Ground-state phase diagram of the hard-core lattice gas on the triangular lattice

The infinite triangular lattice consists of the integer points (x, y), with metric R² = x² + xy + y². Each site has an occupation n = 0 or 1, and H = Σ V nᵢnⱼ − Σ μ nᵢ, counting each pair once, with couplings labelled by symmetry class. No two particles may form a pair of class 1.

class | R² | example | pairs per site
1 | 1 | (0,0) to (1,0) | 3
2 | 3 | (0,0) to (1,1) | 3
3 | 4 | (0,0) to (2,0) | 3

Bound the ground-state energy per site, E₀, for all real V₂, V₃ and μ.

With spatial averages θ = ⟨n⟩ and P = ⟨nᵢnⱼ⟩, the energy per site is E = −μθ + 3V₂P₂ + 3V₃P₃. An inequality that holds in every state of a small cluster can be averaged over all the cluster's symmetry images. That makes it a linear constraint on these moments in any configuration, periodic or not. Below, a, b, c, … are the values on a cluster's sites, in order, and brackets give the classes of their pairs.

On the right triangle a (0,0), b (2,0), c (0,1) [ac excluded; bc in class 2; ab in 3], the integer N = a−b+c has ⟨N⟩ = θ and ⟨N²⟩ = 3θ − 2P₂ − 2P₃, so N(N−1) ≥ 0 gives L₁ = θ − P₂ − P₃ ≥ 0.
On the 5-site cluster a (0,0), b (1,0), c (2,0), d (0,1), e (1,1) [ab, ad, bc, bd, be, ce, de excluded; ae, cd in 2; ac in 3], N = a+b+c+d+e has ⟨N⟩ = 5θ and ⟨N²⟩ = 5θ + 4P₂ + 2P₃, so (N−1)(N−2) ≥ 0 gives L₂ = 1 − 5θ + 2P₂ + P₃ ≥ 0.
On a (0,0), b (1,0), c (2,0), d (0,1), e (1,1), f (0,2) [ab, ad, bc, bd, be, ce, de, df, ef excluded; ae, bf, cd in 2; ac, af, cf in 3], N = a+b+c+d+e+f has ⟨N⟩ = 6θ and ⟨N²⟩ = 6θ + 6P₂ + 6P₃, so (N−1)(N−2) ≥ 0 gives L₃ = 1 − 6θ + 3P₂ + 3P₃ ≥ 0.
On the centred hexagon a (1,0), b (2,0), c (0,1), d (1,1), e (2,1), f (0,2), g (1,2) [ab, ac, ad, bd, be, cd, cf, de, df, dg, eg, fg excluded; ae, af, bc, bg, cg, ef in 2; ag, bf, ce in 3], N = a+b+c+d+e+f+g has ⟨N⟩ = 7θ and ⟨N²⟩ = 7θ + 12P₂ + 6P₃, so (N−1)(N−2) ≥ 0 gives L₄ = 1 − 7θ + 6P₂ + 3P₃ ≥ 0.

These, with the obvious P₂ ≥ 0 and P₃ ≥ 0, enclose a polytope with 6 vertices. As E is linear, its least value at a vertex bounds E₀ from below.

vertex | k with Lₖ = 0 | θ | P₂ | P₃ | E
I | 1 | 0 | 0 | 0 | 0
II | 1, 2, 3 | 1/3 | 1/3 | 0 | (3V₂ − μ)/3
III | 2, 3, 4 | 1/4 | 1/12 | 1/12 | (V₂ + V₃ − μ)/4
IV | 1, 2, 4 | 1/4 | 0 | 1/4 | (3V₃ − μ)/4
V | 3, 4 | 1/5 | 1/15 | 0 | (V₂ − μ)/5
VI | 4 | 1/7 | 0 | 0 | −μ/7

Periodic structures realize these:
I: the empty lattice.
II: particles only where x − y ≡ 0 mod 3 (3-site √3×√3 cell).
III: particles only where x − y ≡ 0 mod 4 (4-site cell).
IV: particles only at (0,0), with periods (2,0), (0,2) (4-site 2×2 cell).
V: particles only where x − y ≡ 0 mod 5 (5-site cell).
VI: particles only where 2x − y ≡ 0 mod 7 (7-site √7×√7 cell).

As all 6 are realized, the bound is always exact. A realized vertex is a ground state wherever no adjacent vertex (in brackets) is lower:
I: 3V₂ ≥ μ (II), 3V₃ ≥ μ (IV), μ ≤ 0 (VI).
II: μ ≥ 3V₂ (I), 3V₃ + μ ≥ 9V₂ (III), 9V₃ + μ ≥ 12V₂ (IV), μ ≥ 6V₂ (V).
III: 9V₂ ≥ 3V₃ + μ (II), 2V₃ ≥ V₂ (IV), μ ≥ V₂ + 5V₃ (V).
IV: μ ≥ 3V₃ (I), 12V₂ ≥ 9V₃ + μ (II), V₂ ≥ 2V₃ (III), μ ≥ 7V₃ (VI).
V: 6V₂ ≥ μ (II), V₂ + 5V₃ ≥ μ (III), 2μ ≥ 7V₂ (VI).
VI: μ ≥ 0 (I), 7V₃ ≥ μ (IV), 7V₂ ≥ 2μ (V).

The last table starts from the box in which each moment has its own range, and admits the Lₖ by cluster size. It counts the region's vertices and those that a structure realizes. The searches whose results were kept took 0.02 s, with candidate clusters and inequalities already listed.

inequalities | vertices | realized | relative volume
none | 8 | 1 | 416
up to 3 sites | 4 | 1 | 69.4
up to 5 sites | 4 | 3 | 1.16
up to 6 sites | 5 | 3 | 1.07
up to 7 sites | 6 | 6 | 1.00